Free energy of the hard-core lattice gas on a two-dimensional net with coordination 2 and 6

The infinite net has sites A, B and C in each cell (x,y). The bonds are A–A(1,0), A–B, A–C(−1,0), A–C(0,−1), A–C(−1,−1), B–C, C–C(1,0) and their translates, where a bare letter means cell 0. Each site holds n = 0 or 1 particles. The Boltzmann weight has a factor (1 − nᵢnⱼ) for each bond and (1/2)^nᵢ for each site. Z sums these weights on a box of N sites with free boundaries. Bound p = lim (ln Z)/N, which is −βf per site.

Bounds are rounded outwards (lower ones down, upper ones up). Gaps and percentages come from the printed numbers.

Label sublattices by x + y mod 3, and give the states 0, 1 independent probabilities (1, 0) on A₀, A₁, B₂, C₀ and C₁; (2/3, 1/3) on A₂, B₀, B₁ and C₂, which breaks no exclusion. By Gibbs–Bogoliubov, p is at least any state's entropy plus its mean log weight, here 0.2829 + (4/27) ln(1/2), so p ≥ 0.1802.

Order the sites by y, then x, then letter, and write the weight as a product of one factor W per site, which depends on that site and on a few earlier ones, its shield. Summing over the last site turns its W into a number R(shield), and so on backwards, so each site multiplies Z by between min R and max R. Moving a positive factor from some sites in one W to their translates in another leaves p unchanged, and can make R more even. Each site is numbered 0, and its shield 1, 2, … is the first k of its list, but always includes those before the semicolon, with which it interacts.
A: C(−1,0), A(−1,0), C(0,−1), C(−1,−1); C(1,−1), C(2,−1), C(3,−1), C(−2,0), C(4,−1), C(−3,0), C(5,−1), C(−4,0)
B: A; C(−1,0), C(1,−1), C(0,−1), C(2,−1), C(−2,0), C(3,−1), C(−3,0), C(4,−1), C(5,−1), C(−4,0), C(6,−1)
C: B, C(−1,0); C(1,−1), A, C(0,−1), C(2,−1), C(−2,0), C(3,−1), C(−3,0), C(4,−1), C(5,−1), C(−4,0)
States that break an exclusion within the shield cannot occur, and are left out.

With nothing moved, only the sites that interact with site 0 matter.
A: With the exclusion already obeyed on 2–4 and 3–4, W = (1 − n₀n₁)(1 − n₀n₂)(1 − n₀n₃)(1 − n₀n₄) · (1/2)^n₀, so R(0000) = 1 + 1/2 = 3/2, and otherwise R = 1.
B: W = (1 − n₀n₁) · (1/2)^n₀, so R(0) = 1 + 1/2 = 3/2, R(1) = 1.
C: W = (1 − n₀n₁)(1 − n₀n₂) · (1/2)^n₀, so R(00) = 1 + 1/2 = 3/2, R(01) = R(10) = R(11) = 1.
Hence 1 × 1 × 1 ≤ e^(3p) ≤ 3/2 × 3/2 × 3/2, and 0.000 ≤ p ≤ 0.406.

At k = 1, move factors from 2 of A to 0 of A; 1 of A to 0 of C; 3 of A to 0 of C; 4 of A to 0 of C; 1 of B to 0 of A; 1 of C to 0 of B and 2 of C to 0 of C.
A: With the exclusion already obeyed on 2–4 and 3–4, W = (1 − n₀n₁)(1 − n₀n₂)(1 − n₀n₃)(1 − n₀n₄) · (1/2)^n₀ · (10/11)^(n₀ − n₁ − n₂ − n₃) · (6/5)^n₄ · (7/10)^n₀, so R(0000) = 1 + 0.318 = 1.318, R(0001) = 1.200, R(0010) = R(0100) = R(1000) = 1.100, R(0110) = R(1010) = R(1100) = 1.210, R(1001) = 1.320, R(1110) = 1.331.
B: W = (1 − n₀n₁) · (1/2)^n₀ · (10/7)^n₁ · (7/8)^n₀, so R(0) = 1 + 7/16 = 23/16, R(1) = 10/7.
C: W = (1 − n₀n₁)(1 − n₀n₂) · (1/2)^n₀ · (10/11)^(2n₀) · (5/6)^n₀ · (8/7)^(−n₀ + n₁ + n₂), so R(00) = 1 + 0.301 = 1.301, R(01) = R(10) = 1.143, R(11) = 1.306.
Hence, rounding outwards, 1.100 × 10/7 × 1.142 ≤ e^(3p) ≤ 1.331 × 23/16 × 1.307, and 0.194 ≤ p ≤ 0.306.

Next, arbitrary moved factors are optimized for each side separately, the lower one by a local search. The upper bound is then the Markov entropy decomposition, which replaces the entropy per site by that of a site given its shield. Gaps are relative to Δ ≈ 0.266, the midpoint of the best bounds.
k | shield states | p ≥ | p ≤ | gap/Δ | time
1 | 16 | 0.258 | 0.293 | 13% | 0.1 s
2 | 17 | 0.260 | 0.283 | 8.6% | 0.1 s
3 | 24 | 0.260 | 0.283 | 8.6% | 0.1 s
4 | 28 | 0.262 | 0.283 | 7.9% | 0.1 s
6 | 70 | 0.2648 | 0.2673 | 0.94% | 0.1 s
8 | 168 | 0.26616 | 0.26660 | 0.17% | 0.2 s
10 | 455 | 0.266280 | 0.266358 | 0.029% | 0.5 s
12 | 1,176 | 0.266324 | 0.266339 | 0.0056% | 4 s

Adding C(−1,0) for B at k = 2 divides the gap by 1.5, while adding C(1,−1) for B and C(1,−1) for C at k = 3 doesn't change it to the digits shown. The Bethe approximation, 0.2678, lies 0.55% of Δ above the best upper bound. At k = 10, the upper bound is 0.406 with nothing moved, 0.2927 with one-site factors, 0.26766 with pairs, 0.266372 with triples and 0.266358 with four-site factors, as with all factors.

The local distribution that attains the k = 12 upper bound has, uncertified, ⟨nᵢ⟩ = 0.172, against 0.148 in the product state. With the weight (1/2)^(nᵢ) changed to w^(nᵢ), w = 50/101 gives p ≤ 0.264631 and w = 101/200 gives p ≤ 0.268054. As p is convex in ln w, with slope ⟨nᵢ⟩, chords to p ≥ 0.266324 prove 0.1701 ≤ ⟨nᵢ⟩ ≤ 0.1739, averaged over sites. For the entropy s = p − ⟨nᵢ⟩ ln(1/2) that means 0.3842 ≤ s ≤ 0.3869, out of ln 2 = 0.693.